¹²⁶Sn in the d5/2–g7/2–s1/2–d3/2–h11/2 shell model with a Gaussian force

¹²⁶Sn is modelled as 26 neutrons outside an inert ¹⁰⁰Sn core, in the finite basis of the orbits 1d5/2, 0g7/2, 2s1/2, 1d3/2 and 0h11/2 at ε = 0, 0.2, 2.4, 2.6 and 3 MeV. They interact only through the force v exp(−r₁₂²/(0.8 b)²), for oscillator orbitals of length b, with v = −40 MeV in spin singlets and 0 MeV in triplets. Bound the ground-state energy E, the lowest of 61,760 levels.

Bounds are rounded outwards (lower ones down, upper ones up). Gaps come from the printed numbers, and each set of other percentages is rounded to sum to 100%, counting any unlisted rest.

Some diagonal elements of the interaction V, in MeV:
s1/2–s1/2, J = 0: −1.29
s1/2–d3/2, J = 1, 2: 0, −0.49
s1/2–h11/2, J = 5, 6: −0.34, 0
d3/2–d3/2, J = 0, 2: −0.87, −0.25
d3/2–h11/2, J = 4…7: −0.02, −0.12, −0.04, −0.49
h11/2–h11/2, J = 0, 2, 4, 6, 8, 10: −1.43, −0.62, −0.31, −0.20, −0.14, −0.11
Between J = 0 pairs in d5/2, g7/2, s1/2, d3/2, h11/2, V ≈ [−1.31, −0.53, −0.50, −1.07, −0.64; −0.53, −1.30, −0.24, −0.43, −1.26; −0.50, −0.24, −1.29, −0.41, −0.30; −1.07, −0.43, −0.41, −0.87, −0.53; −0.64, −1.26, −0.30, −0.53, −1.43].

Average over all determinants of (d5/2)⁶ (g7/2)⁸ (s1/2)² (d3/2)⁴ (h11/2)⁶. Pair counts times means of the unrounded V are 15·(−0.35997) for d5/2–d5/2, 48·(−0.21448) for d5/2–g7/2, 12·(−0.30396) for d5/2–s1/2, 24·(−0.36919) for d5/2–d3/2, 36·(−0.17118) for d5/2–h11/2, 28·(−0.26962) for g7/2–g7/2, 16·(−0.17709) for g7/2–s1/2, 32·(−0.18969) for g7/2–d3/2, 48·(−0.29025) for g7/2–h11/2, 1·(−1.29168) for s1/2–s1/2, 8·(−0.30396) for s1/2–d3/2, 12·(−0.15737) for s1/2–h11/2, 6·(−0.35382) for d3/2–d3/2, 24·(−0.19251) for d3/2–h11/2 and 15·(−0.22128) for h11/2–h11/2. With Σε = 34.8, this centroid gives E ≤ −45.62.

H is the sum over 325 pairs of V + (ε₁ + ε₂)/25, whose lowest eigenvalues are at least −3.597 (J = 0⁺), −1.992 (J = 2⁺), −1.355 (J = 0⁺) and −1.263 (J = 4⁺). So E ≥ 325·(−3.597) ≥ −1169.03.

Minimizing ⟨H⟩ over two-body density matrices that obey necessary conditions gives a lower bound. Coupled to good angular momentum, the matrix has 160 entries. D, Q and G require ⟨O†O⟩ ≥ 0 for O = aa, a†a† and a†a, and T1 and T2 require ⟨O†O + OO†⟩ ≥ 0 for a†a†a† and a†a†a, in blocks labelled by the rank and parity of O. Where a row's optimum clearly violates a block not yet imposed, one is named.
conditions | blocks, largest size | E ≥ | gap | violated eigenvalue | time
D | 17, 9 | −1168.785 | 32390% | G(1⁺): −27 | 30 ms
DQ | 34, 9 | −87.371 | 1108% | G(1⁺): −1.0 | 60 ms
DG | 37, 14 | −49.805 | 21% | Q(0⁺): −0.45 | 0.1 s
DQG | 54, 14 | −49.239 | 4.7% | T2(5/2⁻): −0.049 | 0.1 s
+T1 | 81, 37 | −49.239 | 4.7% | T2(5/2⁻): −0.049 | 1 s
+T2 | 112, 118 | −49.115 | 1.1% | – | 13 s
From above, Hartree–Fock (0.2 s) gives −46.416, seniority 0 (29 states, 20 ms) gives −49.059 and diagonalization in the better parity sector (31,124 states, 7 s) gives −49.077. So −49.115 ≤ E ≤ −49.077 MeV, with the lower bound from the +T2 row, whose own certificate isn't printed. Gaps to that upper bound are shares of 3.457 MeV, the trial state's gain below the centroid.

In the trial state, the DQG certificate's squares make up its gap of 0.162 MeV (Q 78%, G 22%). Of its 20 G blocks, these matter most. Listed, from unrounded values, are the lowest eigenvalue at the DQ optimum, the MeV lost if the block is dropped, its squares' value in the trial state, and the main transitions in its leading square.
block | eigenvalue | loss | value | transitions
(1⁺) | −1.01 | 2.9 | 0.002 | 32% d5/2→d5/2, 19% h11/2→h11/2, 12% d3/2→d5/2
(2⁻) | −0.66 | 0.21 | 0.01 | 95% h11/2→g7/2, 5% g7/2→h11/2
(3⁺) | −0.96 | 0.11 | 0.003 | 26% d5/2→d5/2, 22% h11/2→h11/2, 15% s1/2→d5/2
(4⁻) | −0.93 | 0.10 | 0.01 | 40% h11/2→d3/2, 32% h11/2→g7/2, 20% h11/2→d5/2
(3⁻) | −0.72 | 0.055 | 0.01 | 57% h11/2→d5/2, 39% h11/2→g7/2
(5⁻) | −0.95 | 0.029 | 0.01 | 44% h11/2→g7/2, 17% h11/2→d5/2, 15% h11/2→d3/2
(5⁺) | −0.89 | 0.020 | 0.002 | 47% h11/2→h11/2, 28% d5/2→d5/2, 10% d3/2→g7/2
(6⁻) | −0.95 | 0.020 | 0.002 | 40% h11/2→d5/2, 21% h11/2→s1/2, 20% h11/2→g7/2

The orbits' occupations (uncertified), and the number of pairs in the fullest J = 0 state, with I the total spin:
optimum | d5/2 | g7/2 | s1/2 | d3/2 | h11/2 | pairs | ⟨I²⟩
DQ | 5.13 | 7.02 | 1.49 | 3.04 | 9.32 | 15.60 | −491.6
DQG | 5.90 | 7.81 | 1.85 | 3.66 | 6.78 | 2.43 | 0.008
+T1 | 5.90 | 7.81 | 1.85 | 3.66 | 6.78 | 2.43 | 0.008
+T2 | 5.91 | 7.82 | 1.87 | 3.68 | 6.72 | 2.47 | 0.4
Hartree–Fock | 6.00 | 8.00 | 2.00 | 4.00 | 6.00 | 1.00 | 27.0
seniority 0 | 5.91 | 7.81 | 1.86 | 3.67 | 6.75 | 2.51 | 0
diagonalization | 5.91 | 7.81 | 1.87 | 3.68 | 6.73 | 2.50 | 0.0

With ⟨H⟩ ≤ −49.07 added, the last rung proves that the lowest state has, on average, 5.83 to 5.97 nucleons in d5/2, 7.71 to 7.90 in g7/2, 1.71 to 1.97 in s1/2, 3.46 to 3.85 in d3/2 and 6.46 to 7.03 in h11/2. So d3/2 holds at least 0.15 fewer than the 4 of simple filling.